Is there a gap in a qutrit chain with the move 012 ↔ 102 ↔ 210?

Each site of an infinite chain has the states |0⟩, |1⟩, |2⟩, and H = Σhᵢ, where hᵢ acts on 3 consecutive sites as P₁ + P₂, with orthogonal projectors on
P₁: 3|012⟩ − |102⟩ + 2|210⟩
P₂: the span of |021⟩, |122⟩
Bound Δ, the infimum of the positive spectrum over all finite defects and domain walls between zero-energy states.

All bounds are rounded outwards (lower ones down, upper ones up).

The moves conserve the counts N(1) and N(2). Up to period 3, the repeating patterns on which no term acts are 0, 1, 2, 01, 02, 12, 001, 002, 011, 022 and 112.

Upper bounds. H maps a finite defect in such patterns only to other shapes and positions of it, and any positive level among these is at least Δ (z is the Bloch phase per step, tried at ±1). A search of hundreds of defects for low levels gave these examples:
- …222 01 222… and …222 10 222… form a closed class, which travels in steps of 1. On it 14H = [[23,−3+6z⁻¹], [−3+6z,5−2z−2z⁻¹]]. At z = 1 the lowest level is (12 − √130)/14 ≤ 0.04274.
- …000 122 000…, …000 1022 000…, …000 2102 000…, …000 221 000… and …000 2012 000… form a closed class, which stays in place. On it 14H = [[23,−3,6,0,0], [−3,1,−2,0,0], [6,−2,19,−2,−3], [0,0,−2,4,6], [0,0,−3,6,9]]. Here there is 1 zero mode, and the next level is at most 0.03636, a root of 196x⁴ − 784x³ + 976x² − 392x + 13.
- …111 02221 000… belongs to a closed class of 31 shapes, which stays in place. Here the lowest level is at most 0.005532.

On 4 sites, h₁+h₂ splits the strings on which it acts into connected classes:
0012 0102 0210: [[9,−3,6], [−3,1,−2], [6,−2,18]]/14, characteristic polynomial x(7x² − 14x + 5), eigenvalues 0, (7 − √14)/7, (7 + √14)/7
0021 (and 8 more with this spectrum): 1
0120 1020 2100 (and 1 more with this spectrum): [[9,−3,6], [−3,1,−2], [6,−2,4]]/14, eigenvalues 0 (×2), 1
0121 1021 2101: [[9,−3,6], [−3,15,−2], [6,−2,4]]/14, characteristic polynomial x(14x² − 28x + 13), eigenvalues 0, (14 − √14)/14, (14 + √14)/14
0122 1022 2012 2102 2210: [[23,−3,0,6,0], [−3,1,0,−2,0], [0,0,9,−3,6], [6,−2,−3,5,−2], [0,0,6,−2,4]]/14, characteristic polynomial x²(x − 1)(98x² − 196x + 33), eigenvalues 0 (×2), (14 − √130)/14, 1, (14 + √130)/14

On 5 sites, h₁+h₂+h₃ has these lowest classes:
00122 01022 02012 02102 02210 (and 1 more with this spectrum): [[23,−3,0,6,0], [−3,1,0,−2,0], [0,0,9,−3,6], [6,−2,−3,19,−2], [0,0,6,−2,4]]/14, characteristic polynomial x(196x⁴ − 784x³ + 976x² − 392x + 13), eigenvalues 0, 0.0364, 0.759, 1.20, 2.01
01220 10220 20120 21020 22100: [[23,−3,0,6,0], [−3,1,0,−2,0], [0,0,9,−3,6], [6,−2,−3,5,−2], [0,0,6,−2,4]]/14, characteristic polynomial x²(x − 1)(98x² − 196x + 33), eigenvalues 0 (×2), (14 − √130)/14, 1, (14 + √130)/14
01222 10222 20122 21022 22012 22102 22210: [[23,−3,0,6,0,0,0], [−3,1,0,−2,0,0,0], [0,0,23,−3,0,6,0], [6,−2,−3,5,0,−2,0], [0,0,0,0,9,−3,6], [0,0,6,−2,−3,5,−2], [0,0,0,0,6,−2,4]]/14, characteristic polynomial x²(x − 1)(1372x⁴ − 5488x³ + 6412x² − 1848x + 137), eigenvalues 0 (×2), 0.117, 0.260, 1, 1.74, …
10122 11022 12012 12102 12210: [[23,−3,0,6,0], [−3,1,0,−2,0], [0,0,9,−3,6], [6,−2,−3,5,−2], [0,0,6,−2,18]]/14, characteristic polynomial x(98x⁴ − 392x³ + 495x² − 206x + 23), eigenvalues 0, 0.177, 0.480, 1.52, 1.82

Lower bounds. Let εₘ be the least nonzero level of m consecutive terms with open ends. Terms more than 2 apart commute, so their products are ≥ 0, and ‖h‖ ≤ 1. Squaring the block and adding its translates, as Knabe did, then gives Δ ≥ (mεₘ − 2²)/(m − 2), which no length below makes positive. A semidefinite program also looks for a γ for which H² − γH splits into positive m-term pieces and positive distant products, so Δ ≥ γ.
m | largest matrix | εₘ ≥ | in the class of | unknowns in the program | γ | seconds
3 | 7 | 0.0363 | 00122 | 23 | fails (≈ −0.52) | 0.07
4 | 17 | 0.00647 | 012221 | 128 | fails (≈ −0.24) | 0.2
5 | 31 | 0.00143 | 0122221 | 655 | fails (≈ −0.052) | 1
6 | 49 | 0.000344 | 01222221 | 3078 | fails (≈ −0.024) | 14

So Δ ≤ 0.005532, and none of these lower bounds is positive.